Raising a lower bound with T1 and T2 operators, a few at a time: 6 electrons in 5 orbitals of the singlet [CH]N=N with its C–H4 bond stretched to 1.55 Å

The singlet CH₂N₂ (SMILES [CH]N=N, with its heavy atoms numbered from the left), with its C–H4 bond stretched from 1.05 to 1.55 Å. Bond lengths in Å: C–N2 1.18. We keep 6 electrons in 5 localized RHF/cc-pVDZ orbitals, and freeze the other 16. Filled in the mean field: 1 = π(C–N2), 2 = σ(N2–C–H4), 3 = sp(C) − sp(N2). Empty: 4 = σ*(C–H4), 5 = π*(C–N2).

Let a_p and b_p remove an up and a down electron from orbital p, and E_pq = a_p†a_q + b_p†b_q. Then H = Σ h_pq E_pq + ½ Σ (pq|rs) (E_pq E_rs − δ_qr E_ps) is defined by these rounded integrals, with h_pq = h_qp and (pq|rs) = (qp|rs) = (rs|pq). Any others are set to zero. That can drop small repulsion integrals, apart from their mean field, which we add to h. With that and the rounding, this H is only a model of the active space. Energies are in millihartree.
h11 = −2685, h22 = −2564, h33 = −2619, h44 = −2002, h55 = −2297, h12 = 7, h13 = 5, h15 = −74, h23 = 3, h24 = 357, h34 = −165, h35 = 1, h45 = −1
(11|11) = 565, (11|22) = 380, (11|33) = 415, (11|44) = 308, (11|55) = 510, (22|22) = 477, (22|33) = 418, (22|44) = 481, (22|55) = 409, (33|33) = 521, (33|44) = 402, (33|55) = 461, (44|44) = 575, (44|55) = 368, (55|55) = 529
(12|12) = 13, (13|13) = 20, (14|14) = 7, (15|15) = 138, (23|23) = 58, (24|24) = 127, (25|25) = 17, (34|34) = 39, (35|35) = 41, (45|45) = 20
(11|13) = −5, (11|15) = −79, (11|23) = 53, (11|24) = −86, (11|34) = 23, (11|35) = 6, (22|15) = 37, (22|23) = −35, (22|24) = −33, (22|34) = 19, (33|15) = 50, (33|24) = −85, (33|34) = 59, (33|35) = −5, (44|13) = 5, (44|15) = 72, (44|23) = −78, (44|24) = 31, (44|34) = 11, (55|23) = 21, (55|24) = −101, (55|34) = 48
(12|14) = −7, (12|25) = 6, (12|35) = −5, (12|45) = −8, (13|14) = 5, (13|15) = 8, (13|25) = −6, (13|35) = 16, (13|45) = 9, (14|25) = −8, (14|35) = 9, (14|45) = 11, (15|23) = −34, (15|24) = −22, (15|34) = 23, (23|24) = −26, (23|34) = −11, (24|34) = −48, (25|35) = −11, (25|45) = −15, (35|45) = 20

E₀ is the lowest energy of this finite-basis H for 6 electrons with total spin 0. ⟨H⟩ is linear in the moments γ_pq = ⟨E_pq⟩ and Γ(pq|rs) = ⟨E_pq E_rs⟩ − δ_qr γ_ps, the spin-free one- and two-electron reduced density matrices (RDMs). As H is real, we can take the state to be real, with γ_pq = γ_qp and Γ(pq|rs) = Γ(rs|pq) = Γ(qp|sr). Minimizing ⟨H⟩ over all values of the moments that meet a chosen set of necessary conditions is a semidefinite program, and gives a lower bound (the variational 2-RDM method, or bootstrap).

Our operators are the excitations E_pq, the triplet excitations M_pq = √6 b_p†a_q, the singlet pairs S_pq = b_q a_p + b_p a_q, the triplet pairs T_pq = √6 a_q a_p, the hole pairs S† and T†, and c_p = √2 a_p and c†. The square roots only clear fractions. Averaging a state over all directions of its spin leaves γ and Γ unchanged, so we always do so, for trial states too. Then γ and Γ determine the averages of our operators' products, through ⟨a_p†a_q⟩ = γ_pq/2, ⟨a_p†b_r†b_s a_q⟩ = [2Γ(pq|rs) + Γ(ps|rq)]/6 and ⟨a_p†a_r†a_s a_q⟩ = [Γ(pq|rs) − Γ(ps|rq)]/6, and the same with a and b exchanged.

The N-representability conditions that we impose are:
- Sum rules, two for the number of electrons and one for the total spin: Σ γ_pp = 6, Σ_r Γ(pq|rr) = 5γ_pq and Σ_r Γ(pr|rq) = −γ_pq.
- The square O†O has ⟨O†O⟩ ≥ 0 for every real combination O of the operators in a chosen basis, so that their moment matrix ⟨A†B⟩ is positive semidefinite. It has a block for each type of operator, and the constant 1 counts as type E. Complete blocks give the P (S, T), Q (S†, T†) and G (E, M) conditions.

For a cubic operator O, the three-body terms cancel in the anticommutator {O†, O} = O†O + OO†, which we take as its square. So ⟨{O†, O}⟩ ≥ 0 is one more condition on the same moments (Erdahl). Cubic operators in the basis get blocks of their own, with entries ⟨{A†, B}⟩. The blocks Ec and Ma hold the products E_pq c_r (spin 1/2) and M_pq a_r (spin 3/2), and if complete they give the T2 condition. Sc and Ta hold S_pq c_r (spin 1/2) and T_pq a_r (spin 3/2), and give T1. Not all are independent, as S_pq c_r + S_qr c_p + S_rp c_q = 0. As in the T2′ condition, block Ec can also take linear operators L′ and L″, through ⟨(O + L′)†(O + L′) + (O + L″)(O + L″)†⟩ ≥ 0. We still write this as ⟨{O†, O}⟩, counting L′ and L″ among O's terms and marking them, as in c1′ and c1″.

This H is small enough to diagonalize, so we do that first. To make a trial state, we take the main kets of the exact lowest state, and optimize and round their amplitudes. This trial state, which we don't normalize, gives an upper bound. In its kets, pq creates the singlet pair a_p†b_q† + a_q†b_p†, and pp creates a_p†b_p†.
ψ = 500|11 22 33⟩ − 69|22 33 55⟩ − 67|11 33 44⟩ − 25|11 23 44⟩ − 21|11 22 55⟩ − 17|11 22 44⟩ + 10|15 22 33⟩ + 9|33 44 55⟩ − 8|12 33 45⟩ + 8|13 22 45⟩ + 7|11 24 33⟩ − 4|11 33 55⟩ − 4|15 22 34⟩ + 4|23 44 55⟩ − 3|11 22 34⟩ + 3|11 44 55⟩ + 3|22 34 55⟩ + 3|22 44 55⟩ − 2|11 23 55⟩ − 2|15 23 44⟩ − 2|24 33 55⟩ − |11 34 55⟩ − |15 22 44⟩ + |15 24 33⟩
Its energy is U ≈ −9549.769, and its correlation energy, counted from its first ket, is 47. The orbitals hold 1.96, 1.96, 1.99, 0.05 and 0.04 electrons. By the gap we mean U minus the lower bound, and by a gain or loss a rise or fall of the lower bound. We also use E₀ to judge our progress and decide when to stop.

We start with every linear and quadratic operator in the basis. The bound is then −9552.129.

At each step we look for single operators or small groups that would rule out the current minimizer, and shortlist them, mainly by cheap estimates that use ψ. We try each candidate by solving again, and keep the one that raises the bound most per operator. Those that we show or work through are picked afterwards: the winner, and a sample that favours large gains and violations. Choices are made before rounding, and ties or very near ties are broken arbitrarily. Gains, losses and computed bounds follow from the rounded gaps, so a very small gain or loss shows as zero. Moments, matrix entries, weights and other diagnostics are each rounded from unrounded values, so they can disagree in the last digits, or show as zero when small. Numbers are computed in floating point unless they are called proved. Proved bounds are rounded outwards, and the windows between them come from the printed numbers, as do percentages. By the minimizer we mean the optimal moments, taken near their analytic centre if they aren't unique.

The dual solution is a certificate: it writes ⟨H⟩ as the bound plus nonnegative terms, such as weighted squares. A term's slack is its value in ψ, so the slacks add up to the gap and show where the bound, or ψ, falls short. In a tight certificate, an operator's square can therefore have a large weight only if the operator nearly annihilates ψ. A certificate's split into squares isn't unique, so squares that we quote in different places can come from different splits. If a square averages to −v at the minimizer, forcing it up to zero should raise the bound by about kv²/2, where k is its stiffness. A new operator often gains more than that, since it allows other squares too. One extra solve gives the stiffness of every square: 1/k = gᵀ(∇²Φ)⁻¹g, where g is the gradient of that average with respect to the independent moments, and Φ = −μ Σ log det is the interior-point solver's barrier, summed over the blocks and scalar inequalities, at the central path's point with μ = gap/200.

Step 1. The gap is 2.360. We try 22 candidates, and show 8.
(a) The minimizer has Γ(45|54) = −0.007 (0.001 in ψ; coefficient 20 in ⟨H⟩, counting every term with this moment) and Γ(44|44) = 0.052 (0.047 in ψ). For A = M42a4, B = M52a5 and C = M51a4,
⟨{A†, A}⟩ = 3γ44 − Γ(22|44) − 2Γ(24|42) − 3Γ(44|44) = 0.004
⟨{A†, B}⟩ = −Γ(44|55) − 2Γ(45|54) = −0.003, ⟨{B†, B}⟩ = 3γ55 − Γ(22|55) − 2Γ(25|52) − 3Γ(55|55) = 0.006
⟨{A†, C}⟩ = −2Γ(12|45) − Γ(15|42) = −0.045, ⟨{B†, C}⟩ = Γ(12|45) − Γ(15|42) = 0.043, ⟨{C†, C}⟩ = 3γ55 + Γ(11|44) − 2Γ(11|55) − Γ(14|41) − Γ(15|51) − 2Γ(44|55) − Γ(45|54) = 0.24
So O = A − 0.7B + 0.3C has ⟨{O†, O}⟩ = −0.012, against 0.016 in ψ.
Adding M42a4, M51a4 and M52a5 would give the enlarged matrix the lowest eigenvalue −0.0077, whose eigenvector's square has stiffness 2600, which suggests a gain of 0.077. They gain 0.082, though none of them helps alone.
(b) The minimizer has Γ(55|55) = 0.046 (0.041 in ψ) and Γ(12|45) = 0.029 (0.021 in ψ; coefficient −16 in ⟨H⟩). For A = M51a5 and B = M42a5,
⟨{A†, A}⟩ = 3γ55 − Γ(11|55) − 2Γ(15|51) − 3Γ(55|55) = 0.0021
⟨{A†, B}⟩ = −2Γ(12|45) − Γ(15|42) = −0.045, ⟨{B†, B}⟩ = 3γ44 − 2Γ(22|44) + Γ(22|55) − Γ(24|42) − Γ(25|52) − 2Γ(44|55) − Γ(45|54) = 0.23
So O = A + 0.2B has ⟨{O†, O}⟩ = −0.0067, against 0.0036 in ψ.
Adding M42a5 and M51a5 would give eigenvalue −0.0065 and stiffness 6200, so we expect 0.13. They gain 0.129, though neither helps alone.
(c) The minimizer has Γ(12|45) = 0.029 (0.021 in ψ; coefficient −16 in ⟨H⟩) and Γ(12|31) = −0.0159 (−0.0191 in ψ; coefficient 0 in ⟨H⟩). For A = E12c4, B = E13c4 and C = E54c4,
⟨{A†, A}⟩ = 2γ11 − Γ(11|44) + 2Γ(12|21) + Γ(22|44) = 0.007
⟨{A†, B}⟩ = 2Γ(12|31) + Γ(23|44) = 0.005, ⟨{B†, B}⟩ = 2γ11 − Γ(11|44) + 2Γ(13|31) + Γ(33|44) = 0.018
⟨{A†, C}⟩ = Γ(12|45) = 0.029, ⟨{B†, C}⟩ = Γ(13|45) = −0.018, ⟨{C†, C}⟩ = γ55 + Γ(44|44) − Γ(44|55) = 0.083
So O = A − 0.5B − 0.4C has ⟨{O†, O}⟩ = −0.011, against 0.0061 in ψ.
Adding E12c4, E13c4 and E54c4 would give eigenvalue −0.0082 and stiffness 13000, so we expect 0.44. They gain 0.383, though none of them helps alone.
Gains from other candidates: E12c4, E14c3 and E54c4 → 0.141; M42a4, M43a4 and M51a4 → 0.124; M42a4 and M51a4 → 0.054; S35c4, S44c1 and S45c2 → 0.112; S44c1, S45c2 and S45c3 → 0.266.
We keep E12c4, E13c4 and E54c4. The new certificate has E54c4 in the square of E12c4 − 0.53 E13c4 − 0.4 E54c4, with weight 52.

Step 2. The gap is 1.977. We try 51 candidates, and show 10.
Slack in each block or other part of the certificate, leaving out any that rounds to zero: E 0.79, M 0.38, S 0.11, S† 0.22, T† 0.15, Ec 0.33.
Terms with most slack, taking at most one from each block: the square of E12c4 − 0.53 E13c4 − 0.4 E54c4 with weight 52 has 0.33; the square of E15 + 0.47 E44 + 0.31 E22 − 0.28 E23 + … with weight 187 has 0.29; the square of M24 + 0.77 M55 − 0.56 M33 + 0.49 M32 + … with weight 17 has 0.15.
(a) The minimizer has Γ(12|31) = −0.0167 (−0.0191 in ψ; coefficient 0 in ⟨H⟩) and Γ(13|13) = 0.0141 (0.0112 in ψ; coefficient 20 in ⟨H⟩). For A = E12c4, B = E13c4, C = E54c4 and D = E31c4,
⟨{A†, A}⟩ = 2γ11 − Γ(11|44) + 2Γ(12|21) + Γ(22|44) = 0.0108
⟨{A†, B}⟩ = 2Γ(12|31) + Γ(23|44) = 0.0020, ⟨{B†, B}⟩ = 2γ11 − Γ(11|44) + 2Γ(13|31) + Γ(33|44) = 0.0171
⟨{A†, C}⟩ = Γ(12|45) = 0.0241, ⟨{B†, C}⟩ = Γ(13|45) = −0.0173, ⟨{C†, C}⟩ = γ55 + Γ(44|44) − Γ(44|55) = 0.083
⟨{A†, D}⟩ = 2Γ(12|13) = −0.0039, ⟨{B†, D}⟩ = 2Γ(13|13) = 0.0281, ⟨{C†, D}⟩ = Γ(13|54) = −0.003, ⟨{D†, D}⟩ = 2γ33 + Γ(11|44) + 2Γ(13|31) − Γ(33|44) = 0.095
So O = A − 0.9B − 0.4C + 0.3D has ⟨{O†, O}⟩ = −0.0056, against 0.0090 in ψ.
Adding E31c4 would give eigenvalue −0.0029 and stiffness 28000, so we expect 0.12. It gains 0.172.
(b) The minimizer has Γ(55|55) = 0.045 (0.041 in ψ). For A = M51a5, B = M42a5 and C = M43a5,
⟨{A†, A}⟩ = 3γ55 − Γ(11|55) − 2Γ(15|51) − 3Γ(55|55) = 0.0008
⟨{A†, B}⟩ = −2Γ(12|45) − Γ(15|42) = −0.034, ⟨{B†, B}⟩ = 3γ44 − 2Γ(22|44) + Γ(22|55) − Γ(24|42) − Γ(25|52) − 2Γ(44|55) − Γ(45|54) = 0.23
⟨{A†, C}⟩ = −2Γ(13|45) − Γ(15|43) = 0.021, ⟨{B†, C}⟩ = −2Γ(23|44) + Γ(23|55) − Γ(24|43) − Γ(25|53) = −0.05, ⟨{C†, C}⟩ = 3γ44 − 2Γ(33|44) + Γ(33|55) − Γ(34|43) − Γ(35|53) − 2Γ(44|55) − Γ(45|54) = 0.13
So O = A + 0.1B − 0.1C has ⟨{O†, O}⟩ = −0.0056, against 0.00055 in ψ.
Adding M42a5, M43a5 and M51a5 would give eigenvalue −0.0059 and stiffness 8100, so we expect 0.14. They gain 0.115, though none of them helps alone.
Gains from other candidates: E12c2 → 0.046; E13c3 → 0.029; E14c2 → 0.049; E14c4 → 0.093; E54c3 → 0.017; M33a4, M43a4 and M54a5 → 0.079; M42a5 and M51a5 → 0.059; S25c1, S35c1 and S45c1 → 0.075.
We keep E31c4, which takes two electrons from π(C–N2) and σ*(C–H4) and puts one into sp(C) − sp(N2). Since E31c4 puts an electron into the nearly full sp(C) − sp(N2), and its adjoint puts an electron into the nearly full π(C–N2), both nearly annihilate ψ, and its square averages to only 0.10 there. The new certificate has E31c4 in the square of E12c4 − 0.64 E13c4 − 0.44 E54c4 + 0.17 E31c4, with weight 55.

Step 3. The gap is 1.805. We try 52 candidates, and show 7.
The minimizer has γ34 = −0.016 (−0.012 in ψ; coefficient −330 in ⟨H⟩) and Γ(44|44) = 0.051 (0.047 in ψ). For A = M43a4, B = M54a5 and C = M33a4,
⟨{A†, A}⟩ = 3γ44 − Γ(33|44) − 2Γ(34|43) − 3Γ(44|44) = 0.006
⟨{A†, B}⟩ = Γ(34|55) + 2Γ(35|54) = −0.008, ⟨{B†, B}⟩ = 3γ55 − Γ(44|55) − 2Γ(45|54) − 3Γ(55|55) = 0.003
⟨{A†, C}⟩ = 3γ34 − 3Γ(33|34) − 3Γ(34|44) = −0.009, ⟨{B†, C}⟩ = Γ(33|55) + 2Γ(35|53) = −0.003, ⟨{C†, C}⟩ = 3γ33 − 3Γ(33|33) − Γ(33|44) − 2Γ(34|43) = 0.014
So O = A + 0.9B + 0.6C has ⟨{O†, O}⟩ = −0.015, against 0.0051 in ψ.
Adding M33a4, M43a4 and M54a5 would give eigenvalue −0.0075 and stiffness 5000, so we expect 0.14. They gain 0.086, though none of them helps alone.
Other candidates:
add | lowest eigenvector of the enlarged matrix | eigenvalue −v | eigenvector's square in ψ | k | kv²/2 | gain
E12c2 | 0.8 E12c4 − 0.5 E13c4 − 0.3 E54c4 − 0.1 E12c2 + … | −0.00069 | 0.0032 | 200000 | 0.048 | 0.052
E14c2 | 0.6 E12c4 − 0.6 E14c2 − 0.4 E13c4 − 0.3 E54c4 + … | −0.0020 | 0.0028 | 19000 | 0.038 | 0.076
E14c2, E14c3, E34c1 | 0.6 E14c2 − 0.6 E14c3 − 0.3 E12c4 + 0.2 E54c4 + … | −0.0052 | 0.0022 | 8200 | 0.11 | 0.123
E14c4 | 0.8 E12c4 − 0.5 E13c4 − 0.4 E54c4 + 0.03 E14c4 + … | −0.0015 | 0.0029 | 130000 | 0.15 | 0.117
M42a5, M43a5, M51a5 | M51a5 − 0.1 M43a5 + 0.1 M42a5 | −0.0065 | 0.00075 | 8300 | 0.18 | 0.149
S35c1, S45c1, S55c2 | 0.8 S35c1 + 0.6 S45c1 − 0.1 S55c2 | −0.0061 | 0.0019 | 5300 | 0.10 | 0.067
We keep E14c4, which takes two electrons from σ*(C–H4) and puts one into π(C–N2). The new certificate has E14c4 in the square of E12c4 − 0.64 E13c4 − 0.45 E54c4 + 0.03 E14c4 + …, with weight 59.

Step 4. The gap is 1.688. We try 52 candidates, and show 10.
The minimizer has Γ(44|44) = 0.051 (0.047 in ψ) and Γ(44|55) = 0.016 (0.005 in ψ). For A = M43a4, B = M54a5 and C = M33a4,
⟨{A†, A}⟩ = 3γ44 − Γ(33|44) − 2Γ(34|43) − 3Γ(44|44) = 0.005
⟨{A†, B}⟩ = Γ(34|55) + 2Γ(35|54) = −0.008, ⟨{B†, B}⟩ = 3γ55 − Γ(44|55) − 2Γ(45|54) − 3Γ(55|55) = 0.002
⟨{A†, C}⟩ = 3γ34 − 3Γ(33|34) − 3Γ(34|44) = −0.009, ⟨{B†, C}⟩ = Γ(33|55) + 2Γ(35|53) = −0.003, ⟨{C†, C}⟩ = 3γ33 − 3Γ(33|33) − Γ(33|44) − 2Γ(34|43) = 0.013
So O = A + B + 0.6C has ⟨{O†, O}⟩ = −0.019, against 0.0051 in ψ.
Adding M33a4, M43a4 and M54a5 would give eigenvalue −0.0074 and stiffness 5300, so we expect 0.15. They gain 0.093, though none of them helps alone.
Other candidates:
add | eigenvector | −v | in ψ | k | kv²/2 | gain
E14c2, E14c3, E34c1 | 0.7 E14c3 − 0.6 E14c2 + 0.2 E31c4 + 0.2 E34c1 + … | −0.0045 | 0.0019 | 8100 | 0.082 | 0.098
E41c2 | 0.8 E12c4 − 0.5 E13c4 − 0.3 E54c4 + 0.007 E41c2 + … | −0.00018 | 0.0029 | 630000 | 0.010 | 0.015
E43c1 | 0.8 E12c4 − 0.5 E13c4 − 0.3 E54c4 − 0.006 E43c1 + … | −0.00012 | 0.0030 | 730000 | 0.005 | 0.011
E44c5 | 0.8 E12c4 − 0.5 E13c4 − 0.4 E54c4 − 0.03 E44c5 + … | −0.00016 | 0.0029 | 770000 | 0.010 | 0.014
E45c4 | 0.8 E12c4 − 0.5 E13c4 − 0.3 E54c4 + 0.07 E45c4 + … | −0.00021 | 0.0031 | 390000 | 0.009 | 0.015
E52c2 | 0.7 E12c4 − 0.6 E13c4 − 0.4 E54c4 − 0.03 E52c2 + … | −0.0011 | 0.0029 | 140000 | 0.085 | 0.091
c5′ | 0.8 E12c4 − 0.5 E13c4 − 0.4 E54c4 + 0.07 c5′ + … | −0.00021 | 0.0030 | 600000 | 0.013 | 0.017
M42a5, M43a5, M51a5 | M51a5 − 0.1 M43a5 + 0.1 M42a5 | −0.0060 | 0.00067 | 8700 | 0.16 | 0.131
M43a4, M54a5 | 0.8 M54a5 + 0.6 M43a4 | −0.0042 | 0.0027 | 8200 | 0.072 | 0.059
We keep E52c2, which takes two electrons from σ(N2–C–H4) and puts one into π*(C–N2).

Step 5. The gap is 1.597. We try 53 candidates, and show 5.
Gains from some candidates: E12c3 → 0.049; E14c2, E14c3 and E34c1 → 0.068; E32c5 → 0.049; M42a4, M43a4 and M54a5 → 0.131; M42a5, M43a5 and M51a5 → 0.140.
A larger group can help where its members can't. So when progress is slow, we may also add many of a block's operators at once, and repeatedly drop those that the certificate needs least. Of the groups along the way that are small enough for one step (never over 14) and keep over 15% of the gain that the pruning starts with, we take the one that gains most per operator. Blocks that are hardly violated or lack fewer than four operators are left out. A dash means that the operators added gain too little to be worth pruning, or that pruning left no such group. In block Ec the pruning starts from only 64 of the missing operators.
block | lowest eigenvalue if complete | missing operators | gain from all | group left by pruning | its gain | per operator
Ec | −0.019 | 129 | 1.535 | E11c3, E11c4, E12c1, E22c4, E23c2, E35c5, E44c2, E52c5, E54c1, E54c5, E55c3, c2′, c3′ | 0.417 | 0.032
Ma | −0.020 | 50 | 1.371 | M11a5, M12a4, M13a4, M21a4, M31a4, M41a2 | 0.362 | 0.060
Sc | −0.019 | 50 | 1.195 | S11c3, S22c3, S22c4, S23c4, S33c4, S44c2, S44c3, S45c1, S55c2, S55c3, S55c4 | 0.463 | 0.042
We keep M11a5, M12a4, M13a4, M21a4, M31a4 and M41a2.

Step 6. The gap is 1.235. We try 52 candidates, and show 12.
Slack by part: E 0.39, M 0.25, S 0.09, S† 0.17, T† 0.15, Ec 0.08, Ma 0.11.
(a) For A = M31a3, B = M21a2 and C = M31a4,
⟨{A†, A}⟩ = 3γ33 − Γ(11|33) − 2Γ(13|31) − 3Γ(33|33) = 0.0103
⟨{A†, B}⟩ = −Γ(22|33) − 2Γ(23|32) = −0.0106, ⟨{B†, B}⟩ = 3γ22 − Γ(11|22) − 2Γ(12|21) − 3Γ(22|22) = 0.0116
⟨{A†, C}⟩ = Γ(11|34) − Γ(13|41) − 3Γ(33|34) = 0.015, ⟨{B†, C}⟩ = −Γ(22|34) − 2Γ(23|42) = 0.004, ⟨{C†, C}⟩ = 3γ33 − 2Γ(11|33) + Γ(11|44) − Γ(13|31) − Γ(14|41) − 2Γ(33|44) − Γ(34|43) = 0.13
So O = A + 0.9B − 0.1C has ⟨{O†, O}⟩ = −0.0018, against 0.0016 in ψ.
Adding M21a2 and M31a3 would give eigenvalue −0.0030 and stiffness 11000, so we expect 0.050. They gain 0.070, and separately they gain 0.008 and 0.043.
(b) The minimizer has Γ(12|45) = 0.0239 (0.0208 in ψ; coefficient −16 in ⟨H⟩). For A = M11a5, B = M13a4, C = M21a4 and D = M41a3,
⟨{A†, A}⟩ = 3γ11 − 3Γ(11|11) − Γ(11|55) − 2Γ(15|51) = 0.00695
⟨{A†, B}⟩ = Γ(13|54) − Γ(14|53) = −0.00459, ⟨{B†, B}⟩ = 3γ11 − 2Γ(11|33) − 2Γ(11|44) − Γ(13|31) − Γ(14|41) + Γ(33|44) − Γ(34|43) = 0.0165
⟨{A†, C}⟩ = −2Γ(12|45) − Γ(15|42) = −0.0343, ⟨{B†, C}⟩ = −3Γ(12|13) = 0.0005, ⟨{C†, C}⟩ = 3γ22 − 2Γ(11|22) + Γ(11|44) − Γ(12|21) − Γ(14|41) − 2Γ(22|44) − Γ(24|42) = 0.225
⟨{A†, D}⟩ = −2Γ(14|35) − Γ(15|34) = 0.101, ⟨{B†, D}⟩ = 3Γ(14|14) = 0.060, ⟨{C†, D}⟩ = −3Γ(24|34) = −0.26, ⟨{D†, D}⟩ = 3γ44 + Γ(11|33) − 2Γ(11|44) − Γ(13|31) − Γ(14|41) − 2Γ(33|44) − Γ(34|43) = 5.72
So O = A + 0.3B + 0.13C − 0.015D has ⟨{O†, O}⟩ = −0.00066, against 0.00079 in ψ.
Adding M41a3 would give eigenvalue −0.0034 and stiffness 18000, so we expect 0.10. It gains 0.133.
Gains from other candidates: E12c3 → 0.021; E32c5 → 0.014; E41c3 → 0.004; M33a5 → 0.021; M41a4 → 0.042; M42a5 → 0.019; M51a5 → 0.053; M53a4 → 0.046; M54a5 → 0.002; S11c5, S33c5 and S34c5 → 0.026.
We keep M41a3, which takes two electrons from π(C–N2) and sp(C) − sp(N2) and puts one into σ*(C–H4).

Step 7. The gap is 1.102. We try 52 candidates, and show 11.
Terms with most slack: the square of E15 + 0.5 E44 + 0.39 E24 − 0.43 + … with weight 182 has 0.25; the square of T15† − 0.94 T24† + 0.42 T34† + 0.08 T35† + … with weight 29 has 0.10.
(a) For A = M31a3, B = M21a3 and C = M31a4,
⟨{A†, A}⟩ = 3γ33 − Γ(11|33) − 2Γ(13|31) − 3Γ(33|33) = 0.0099
⟨{A†, B}⟩ = 3γ23 − 2Γ(11|23) − Γ(12|31) − 3Γ(23|33) = −0.0336, ⟨{B†, B}⟩ = 3γ22 − 2Γ(11|22) + Γ(11|33) − Γ(12|21) − Γ(13|31) − 2Γ(22|33) − Γ(23|32) = 0.105
⟨{A†, C}⟩ = Γ(11|34) − Γ(13|41) − 3Γ(33|34) = 0.014, ⟨{B†, C}⟩ = −3Γ(23|43) = −0.005, ⟨{C†, C}⟩ = 3γ33 − 2Γ(11|33) + Γ(11|44) − Γ(13|31) − Γ(14|41) − 2Γ(33|44) − Γ(34|43) = 0.13
So O = A + 0.3B − 0.1C has ⟨{O†, O}⟩ = −0.0020, against 0.0026 in ψ.
Adding M21a3 and M31a3 would give eigenvalue −0.0041 and stiffness 6500, so we expect 0.055. They gain 0.080, and separately they gain 0.012 and 0.040.
(b) The minimizer has Γ(11|15) = 0.0425 (0.0399 in ψ; coefficient −158 in ⟨H⟩). For A = M11a5, B = M51a5, C = M21a4 and D = M31a4,
⟨{A†, A}⟩ = 3γ11 − 3Γ(11|11) − Γ(11|55) − 2Γ(15|51) = 0.0068
⟨{A†, B}⟩ = 3γ15 − 3Γ(11|15) − 3Γ(15|55) = −0.0020, ⟨{B†, B}⟩ = 3γ55 − Γ(11|55) − 2Γ(15|51) − 3Γ(55|55) = 0.0033
⟨{A†, C}⟩ = −2Γ(12|45) − Γ(15|42) = −0.0327, ⟨{B†, C}⟩ = −Γ(24|55) − 2Γ(25|54) = −0.005, ⟨{C†, C}⟩ = 3γ22 − 2Γ(11|22) + Γ(11|44) − Γ(12|21) − Γ(14|41) − 2Γ(22|44) − Γ(24|42) = 0.22
⟨{A†, D}⟩ = −2Γ(13|45) − Γ(15|43) = 0.0207, ⟨{B†, D}⟩ = −Γ(34|55) − 2Γ(35|54) = 0.005, ⟨{C†, D}⟩ = 3γ23 − 2Γ(11|23) − Γ(12|31) − 2Γ(23|44) − Γ(24|43) = −0.045, ⟨{D†, D}⟩ = 3γ33 − 2Γ(11|33) + Γ(11|44) − Γ(13|31) − Γ(14|41) − 2Γ(33|44) − Γ(34|43) = 0.13
So O = A + 0.7B + 0.1C − 0.1D has ⟨{O†, O}⟩ = −0.0021, against 0.0027 in ψ.
Adding M51a5 would give eigenvalue −0.0021 and stiffness 7900, so we expect 0.017. It gains 0.048.
Gains from other candidates: E12c3 → 0.014; M12a3 → 0.034; M31a3 → 0.040; M41a4 → 0.035; M41a4, M52a4 and M53a4 → 0.130; M42a4 → 0.004; M42a5 → 0.019; M43a5 → 0.013; M52a3 → 0.012.
We keep M51a5, which takes two electrons from π(C–N2) and π*(C–N2) and puts one into π*(C–N2).

Step 8. The gap is 1.054. We try 52 candidates, and show 7.
(a) The minimizer has γ55 = 0.0463 (0.0447 in ψ). For A = S11c5, B = S34c5 and C = S33c5,
⟨{A†, A}⟩ = 8 − 8γ11 − 4γ55 + 4Γ(11|11) + 4Γ(11|55) = 0.0124
⟨{A†, B}⟩ = 4Γ(13|14) = −0.0006, ⟨{B†, B}⟩ = 4 − 2γ33 − 2γ44 − 2γ55 + 2Γ(33|44) + Γ(33|55) + 2Γ(34|43) + Γ(44|55) = 0.010
⟨{A†, C}⟩ = 4Γ(13|13) = 0.0484, ⟨{B†, C}⟩ = −4γ34 + 4Γ(33|34) + 2Γ(34|55) = −0.018, ⟨{C†, C}⟩ = 8 − 8γ33 − 4γ55 + 4Γ(33|33) + 4Γ(33|55) = 0.172
So O = A − 0.4B − 0.3C has ⟨{O†, O}⟩ = −0.0034, against 0.0025 in ψ.
Adding S11c5, S33c5 and S34c5 would give eigenvalue −0.0026 and stiffness 5400, so we expect 0.018. They gain 0.023, though none of them helps alone.
(b) For A = M31a3, B = M21a3 and C = M31a4,
⟨{A†, A}⟩ = 3γ33 − Γ(11|33) − 2Γ(13|31) − 3Γ(33|33) = 0.0096
⟨{A†, B}⟩ = 3γ23 − 2Γ(11|23) − Γ(12|31) − 3Γ(23|33) = −0.0342, ⟨{B†, B}⟩ = 3γ22 − 2Γ(11|22) + Γ(11|33) − Γ(12|21) − Γ(13|31) − 2Γ(22|33) − Γ(23|32) = 0.105
⟨{A†, C}⟩ = Γ(11|34) − Γ(13|41) − 3Γ(33|34) = 0.014, ⟨{B†, C}⟩ = −3Γ(23|43) = −0.005, ⟨{C†, C}⟩ = 3γ33 − 2Γ(11|33) + Γ(11|44) − Γ(13|31) − Γ(14|41) − 2Γ(33|44) − Γ(34|43) = 0.13
So O = A + 0.3B − 0.1C has ⟨{O†, O}⟩ = −0.0027, against 0.0026 in ψ.
Adding M21a3 and M31a3 would give eigenvalue −0.0045 and stiffness 8800, so we expect 0.089. They gain 0.102, and separately they gain 0.013 and 0.042.
Gains from other candidates: M31a3 → 0.042; M41a4 → 0.046; M43a5 → 0.003; M53a4 → 0.049; M54a5 → 0.002.
We keep M21a3 and M31a3. Since M21a3 puts an electron into the nearly full σ(N2–C–H4), and its adjoint puts an electron into the nearly full sp(C) − sp(N2), both nearly annihilate ψ, and its square averages to only 0.10 there. The new certificate has M21a3 in the square of M31a3 + 0.68 M12a4 − 0.63 M13a4 + 0.32 M21a3 + …, with weight 20.

Step 9. The gap is 0.952. We try 51 candidates, and show 9.
add | eigenvector | −v | in ψ | k | kv²/2 | gain
E32c5 | 0.8 E12c4 − 0.4 E13c4 − 0.4 E54c4 − 0.06 E32c5 + … | −0.00032 | 0.0018 | 250000 | 0.013 | 0.008
E44c5 | 0.8 E12c4 − 0.4 E54c4 − 0.4 E13c4 − 0.03 E44c5 + … | −0.00013 | 0.0021 | 250000 | 0.002 | 0.003
M21a2 | 0.8 M21a2 − 0.4 M11a5 − 0.3 M21a3 − 0.2 M51a5 + … | −0.0022 | 0.00083 | 12000 | 0.029 | 0.032
M31a2 | 0.9 M11a5 + 0.3 M51a5 + 0.2 M12a4 + 0.2 M31a2 + … | −0.00054 | 0.0011 | 36000 | 0.005 | 0.014
M41a4 | 0.6 M51a5 + 0.5 M41a4 + 0.5 M11a5 + 0.2 M31a3 + … | −0.0010 | 0.00015 | 37000 | 0.019 | 0.032
M52a5 | 0.7 M12a4 − 0.6 M13a4 − 0.2 M31a4 + 0.1 M52a5 + … | −0.00027 | 0.00088 | 46000 | 0.002 | 0.004
M53a4 | 0.7 M12a4 − 0.6 M13a4 − 0.2 M31a4 + 0.07 M53a4 + … | −0.00060 | 0.0010 | 140000 | 0.025 | 0.040
S11c5, S14c5, S33c5 | 0.9 S11c5 − 0.4 S14c5 − 0.3 S33c5 | −0.0040 | 0.0021 | 1800 | 0.014 | 0.023
S33c1, S55c1 | S55c1 + 0.05 S33c1 | −0.0040 | 0.0010 | 3500 | 0.028 | 0.032
We keep M53a4, which takes two electrons from sp(C) − sp(N2) and σ*(C–H4) and puts one into π*(C–N2). The new certificate has M53a4 in the square of M12a4 − 0.84 M13a4 + 0.39 M11a5 + 0.07 M53a4 + …, with weight 51, and its cross terms with M53a4 supply 5.8 of the coefficient 32 of Γ(13|35) in ⟨H⟩.

Step 10. The gap is 0.912. We try 52 candidates, and show 7.
add | eigenvector | −v | in ψ | k | kv²/2 | gain
E32c5 | 0.8 E12c4 − 0.4 E13c4 − 0.4 E54c4 − 0.06 E32c5 + … | −0.00031 | 0.0019 | 240000 | 0.012 | 0.008
E52c3 | 0.8 E12c4 − 0.4 E54c4 − 0.4 E13c4 − 0.009 E52c3 + … | −0.00030 | 0.0018 | 170000 | 0.008 | 0.007
M11a2 | 0.7 M12a4 − 0.6 M13a4 − 0.2 M31a4 − 0.2 M11a2 + … | −0.00027 | 0.0010 | 19000 | 0.001 | 0.002
M12a3, M21a2, M31a2 | 0.6 M21a2 − 0.4 M31a2 − 0.4 M11a5 − 0.3 M21a3 + … | −0.0033 | 0.00030 | 7100 | 0.039 | 0.057
M21a2 | 0.8 M21a2 − 0.5 M11a5 − 0.3 M21a3 − 0.2 M51a5 + … | −0.0021 | 0.00079 | 11000 | 0.024 | 0.028
M21a2, M22a5, M23a5, M32a5 | 0.5 M21a2 − 0.5 M51a5 + 0.4 M22a5 − 0.3 M23a5 + … | −0.0038 | 0.00079 | 4400 | 0.032 | 0.113
S33c1, S55c1 | S55c1 + 0.05 S33c1 | −0.0039 | 0.0010 | 3600 | 0.027 | 0.030
We keep M21a2, M22a5, M23a5 and M32a5.

Step 11. The gap is 0.799. We try 41 candidates, and show 7.
Terms with most slack: the square of E15 + 0.64 E24 + 0.56 E44 − 0.54 + … with weight 130 has 0.18; the square of T15† + 0.34 T34† − 0.32 T24† − 0.03 T25† + … with weight 46 has 0.07; the square of M11a5 − 0.64 M13a4 + 0.56 M12a4 + 0.43 M51a5 + … with weight 34 has 0.07.
add | eigenvector | −v | in ψ | k | kv²/2 | gain
E23c5, E44c5, c5′ | 0.7 E12c4 − 0.4 E13c4 − 0.4 E54c4 + 0.3 E23c5 + … | −0.00040 | 0.0019 | 46000 | 0.004 | 0.003
M13a5 | 0.5 M31a3 + 0.5 M22a5 − 0.5 M51a5 + 0.04 M13a5 + … | −0.00023 | 0.00079 | 80000 | 0.002 | 0.005
M21a5 | 0.5 M23a5 − 0.5 M22a5 + 0.4 M21a5 − 0.3 M11a5 + … | −0.00047 | 0.0013 | 7600 | 0.001 | 0.002
M33a5 | 0.7 M33a5 − 0.3 M12a4 − 0.2 M23a5 − 0.2 M51a5 + … | −0.0019 | 0.0011 | 26000 | 0.047 | 0.073
M41a5 | 0.9 M11a5 + 0.4 M41a5 − 0.2 M21a2 + 0.1 M21a4 + … | −0.00091 | 0.0017 | 3400 | 0.001 | 0.004
M44a5 | 0.6 M44a5 + 0.4 M51a5 − 0.3 M13a4 + 0.3 M23a5 + … | −0.0014 | 0.00085 | 34000 | 0.033 | 0.073
S33c1, S55c1 | S55c1 + 0.05 S33c1 | −0.0053 | 0.0010 | 4400 | 0.062 | 0.059
We keep M33a5, which takes two electrons from sp(C) − sp(N2) and π*(C–N2) and puts one into sp(C) − sp(N2).

Step 12. The gap is 0.726. We try 38 candidates, and show 7.
Slack by part: E 0.27, M 0.08, S 0.05, S† 0.11, T† 0.07, Ma 0.15.
add | eigenvector | −v | in ψ | k | kv²/2 | gain
M12a3, M42a5, M52a4 | 0.9 M52a4 − 0.3 M53a4 − 0.2 M31a3 + 0.2 M12a4 + … | −0.0025 | 0.0022 | 13000 | 0.041 | 0.087
M22a3 | 0.6 M13a4 + 0.4 M22a5 − 0.3 M51a5 + 0.2 M22a3 + … | −0.00014 | 0.0013 | 30000 | <0.001 | 0.002
M24a5 | 0.7 M22a5 − 0.4 M23a5 + 0.3 M33a5 + 0.016 M24a5 + … | −0.00080 | 0.00049 | 66000 | 0.021 | 0.033
M31a2 | 0.7 M21a2 − 0.4 M12a4 − 0.3 M21a3 − 0.2 M31a2 + … | −0.00074 | 0.00074 | 67000 | 0.018 | 0.032
M52a3 | 0.5 M22a5 − 0.5 M33a5 − 0.4 M32a5 + 0.03 M52a3 + … | −0.0010 | 0.0014 | 25000 | 0.013 | 0.025
M52a4 | 0.8 M52a4 − 0.3 M22a5 − 0.3 M53a4 − 0.2 M31a3 + … | −0.0014 | 0.0021 | 7100 | 0.007 | 0.021
S33c1, S55c1 | S55c1 + 0.04 S33c1 | −0.0045 | 0.00088 | 5100 | 0.052 | 0.054
We keep M24a5, which takes two electrons from σ*(C–H4) and π*(C–N2) and puts one into σ(N2–C–H4).

Step 13. The gap is 0.693. We try 36 candidates, and show 9.
The off-diagonal moments that lower the minimizer's energy most, relative to ψ, are Γ(11|24) = 0.049 (0.046 in ψ; coefficient −172 in ⟨H⟩), Γ(15|44) = −0.0016 (0.0019 in ψ; coefficient 144 in ⟨H⟩) and Γ(24|33) = 0.0515 (0.0487 in ψ; coefficient −170 in ⟨H⟩).
add | eigenvector | −v | in ψ | k | kv²/2 | gain
M11a4 | 0.7 M13a4 + 0.4 M11a5 − 0.4 M33a5 + 0.2 M11a4 + … | −0.00051 | 0.0014 | 16000 | 0.002 | 0.006
M12a3 | 0.7 M12a4 − 0.6 M13a4 − 0.2 M31a4 + 0.05 M12a3 + … | −0.00025 | 0.00046 | 190000 | 0.006 | 0.013
M21a5 | 0.6 M21a5 + 0.5 M23a5 − 0.5 M22a5 + 0.2 M32a5 + … | −0.0012 | 0.0012 | 4000 | 0.003 | 0.007
M31a5 | 0.7 M31a3 − 0.6 M33a5 + 0.3 M21a3 − 0.09 M31a5 + … | −0.000083 | 0.0012 | 57000 | <0.001 | 0.001
M32a4 | 0.6 M21a2 − 0.5 M13a4 + 0.3 M12a4 + 0.1 M32a4 + … | −0.00023 | 0.0012 | 56000 | 0.001 | 0.003
M41a5 | 0.9 M11a5 + 0.3 M41a5 + 0.2 M22a5 + 0.2 M33a5 + … | −0.00042 | 0.00085 | 7900 | 0.001 | 0.002
M43a5 | 0.7 M11a5 − 0.4 M12a4 + 0.3 M13a4 − 0.08 M43a5 + … | −0.00025 | 0.00068 | 110000 | 0.003 | 0.008
M52a3 | 0.7 M22a5 − 0.5 M33a5 − 0.4 M32a5 + 0.03 M52a3 + … | −0.0012 | 0.0012 | 22000 | 0.016 | 0.035
S33c1, S55c1 | S55c1 + 0.04 S33c1 | −0.0039 | 0.00088 | 5000 | 0.038 | 0.041
We keep M52a3, which takes two electrons from σ(N2–C–H4) and sp(C) − sp(N2) and puts one into π*(C–N2).

Step 14. The gap is 0.658. We try 35 candidates, and show 4.
Gains from some candidates: M21a5 → 0.008; M42a5 → 0.025; M52a4 → 0.024; S33c1 and S55c1 → 0.027.
We again add many operators at once and prune them. In block Ec the pruning starts from only 64 of the missing operators.
block | lowest eigenvalue if complete | missing operators | gain from all | group left by pruning | its gain | per operator
Ec | −0.0073 | 129 | 0.596 | E11c3, E22c3, E24c4, E33c3, E34c4, E35c5, E44c3, E55c3 | 0.034 | 0.0043
Ma | −0.0068 | 32 | 0.432 | M34a5, M42a5, M52a4 | 0.136 | 0.045
Sc | −0.0075 | 50 | 0.378 | S11c3, S15c4, S22c3, S22c4, S23c4, S24c3, S33c2, S44c2, S44c3, S45c1, S55c2, S55c3, S55c4 | 0.226 | 0.017
We keep M34a5, M42a5 and M52a4.

In tables, O combines the new operators, and perhaps some already in the basis, so that its square has a negative average at the minimizer.

Steps 15 to 17, showing only what we keep:
step | gap | add | O | ⟨{O†, O}⟩ | in ψ | gain
15 | 0.522 | M12a3 | M12a4 + 0.1 M52a4 + 0.09 M12a3 + 0.04 M21a4 − 0.02 M52a3 | −0.00033 | 0.0011 | 0.030
16 | 0.492 | M43a5 | M51a5 + 0.4 M52a4 − 0.16 M53a4 + 0.12 M42a5 − 0.1 M43a5 − 0.015 M34a5 | −0.00028 | 0.00018 | 0.022
17 | 0.470 | M31a2 | M31a3 − 0.7 M31a2 − 0.5 M51a5 + 0.46 M21a2 + 0.2 M12a3 − 0.1 M31a4 | −0.00023 | 0.0025 | 0.028

At step 7 we also tried adding many operators at once and pruning them, but got no better small group. With 30 operators added, the bound is −9550.211 and the gap is 0.442. We stop here to keep the program small.

To judge what completing one block would gain, we can add up kv²/2 over the negative eigenvectors that it would have at the last minimizer:
block | lowest eigenvalue | Σ kv²/2 | gain
Ec | −0.0054 | 0.46 | 0.380
Ma | −0.0056 | 0.12 | 0.216
Sc | −0.0055 | 0.10 | 0.187
Ta | 0 | 0 | 0.000
Completing every cubic block would leave a gap of 0.058.

To see which of the first 16 choices still matter, we take each out of the final basis in turn:
operators | gain when added | loss if removed now
E12c4, E13c4, E54c4 | 0.383 | 0.000
E31c4 | 0.172 | 0.000
E14c4 | 0.117 | 0.000
E52c2 | 0.091 | 0.000
M11a5, M12a4, M13a4, M21a4, M31a4, M41a2 | 0.362 | 0.410
M41a3 | 0.133 | 0.050
M51a5 | 0.048 | 0.096
M21a3, M31a3 | 0.102 | 0.031
M53a4 | 0.040 | 0.127
M21a2, M22a5, M23a5, M32a5 | 0.113 | 0.084
M33a5 | 0.073 | 0.014
M24a5 | 0.033 | 0.011
M52a3 | 0.035 | 0.009
M34a5, M42a5, M52a4 | 0.136 | 0.161
M12a3 | 0.030 | 0.036
M43a5 | 0.022 | 0.032

Call an orbital full if it holds over 1.5 electrons in ψ, empty if under 0.5, and otherwise half-full. This is what the bound loses when a whole class of operators is taken out of the basis, leaving aside the constant and any linear operators:
block | takes electrons from | puts them into | operators | loss
Ec | empty, full | full | 3 | 0.000
Ec | empty, empty | full | 1 | 0.000
Ec | full, full | empty | 1 | 0.000
Ec | empty, empty | empty | 1 | 0.000
Ma | empty, full | full | 9 | 0.514
Ma | full, full | full | 5 | 0.136
Ma | empty, empty | full | 2 | 0.123
Ma | full, full | empty | 3 | 0.132
Ma | empty, full | empty | 5 | 0.337

A cheaper search takes the candidate with the highest score per operator at each step, without trying the others. Let −v be the lowest eigenvalue that the candidate's block would have at the minimizer, and s the average in ψ of that eigenvector's square. To offset the factors √6, we divide the violations in blocks Ma and Ta by 1.5 before comparing them. From the same start, each score picks up to 13 operators, and stops sooner if it finds no candidate that fits. These are its picks, and the gap after each:
By the violation v: S44c1, S45c2 and S45c3 → 2.094; S22c3, S44c2 and S44c3 → 1.947; S55c2 → 1.867; S11c2 → 1.675; S15c2 → 1.646; S11c5 and S33c5 → 1.525; S14c5 → 1.397; S44c5 → 1.363.
By the relative violation v/(v + s): M42a5 and M51a5 → 2.231; M43a5 → 2.151; M41a4 → 2.011; M11a5 → 1.958; M44a5 → 1.904; M34a5 → 1.837; M21a4 → 1.826; M33a5 → 1.792; M32a5 → 1.751; M23a5 → 1.602; M52a3 → 1.467; M24a5 → 1.445.
By their product v²/(v + s): S44c1, S45c2 and S45c3 → 2.094; S11c5 and S33c5 → 1.975; S22c3, S44c2, S44c3 and S55c2 → 1.753; S33c1 and S55c1 → 1.493; S11c3 and S55c3 → 1.243.
By the estimate kv²/2, capped at gap × v/(v + s): E12c4, E13c4 and E54c4 → 1.977; E14c4 → 1.884; E31c4 → 1.688; E52c2 → 1.597; E32c5 → 1.548; M42a4, M43a4 and M54a5 → 1.420; M13a5 → 1.387; c5′ → 1.366; E12c3 → 1.332.
The search above, which also added many operators at once and pruned them, left 1.102 after 13 operators.

The sum-of-squares certificate for the conditions that we chose, rounded to rational numbers and verified in exact arithmetic, proves E₀ ≥ −9550.211. These are some of its main squares:
weight | operator | slack
257 | E15 + 0.15 E34 + 0.15 E51 − 0.1 E24 + … | 0.123
87 | M11a5 + 0.45 M21a2 + 0.31 M52a4 + 0.29 M51a5 + … | 0.012
50 | M51a5 + 0.72 M52a4 − 0.32 M22a5 − 0.29 M53a4 + … | 0.031
48 | M12a4 − 0.69 M13a4 + 0.59 M22a5 − 0.24 M31a2 + … | 0.018
29 | M33a5 + 0.9 M22a5 + 0.82 M21a2 + 0.48 M52a4 + … | 0.012
6.1 | M31a3 − 0.89 M52a4 − 0.85 M22a5 − 0.67 M13a4 + … | 0.014
To see why E15 and E51 go together, note that E15|22 33 55⟩ = E51|11 22 33⟩. These kets have amplitudes −69 and 500 in ψ, so they cancel in E15 + 0.14 E51. Its square averages to 0.0046 in ψ, against 0.042 for E15 alone.

With the trial state, we have proved −9550.211 ≤ E₀ ≤ −9549.768, a window of 0.443, or 0.94% of ψ's correlation energy. Our earlier diagonalization gave E₀ ≈ −9549.819, so the lower bound is off by 0.392 and the upper by 0.051.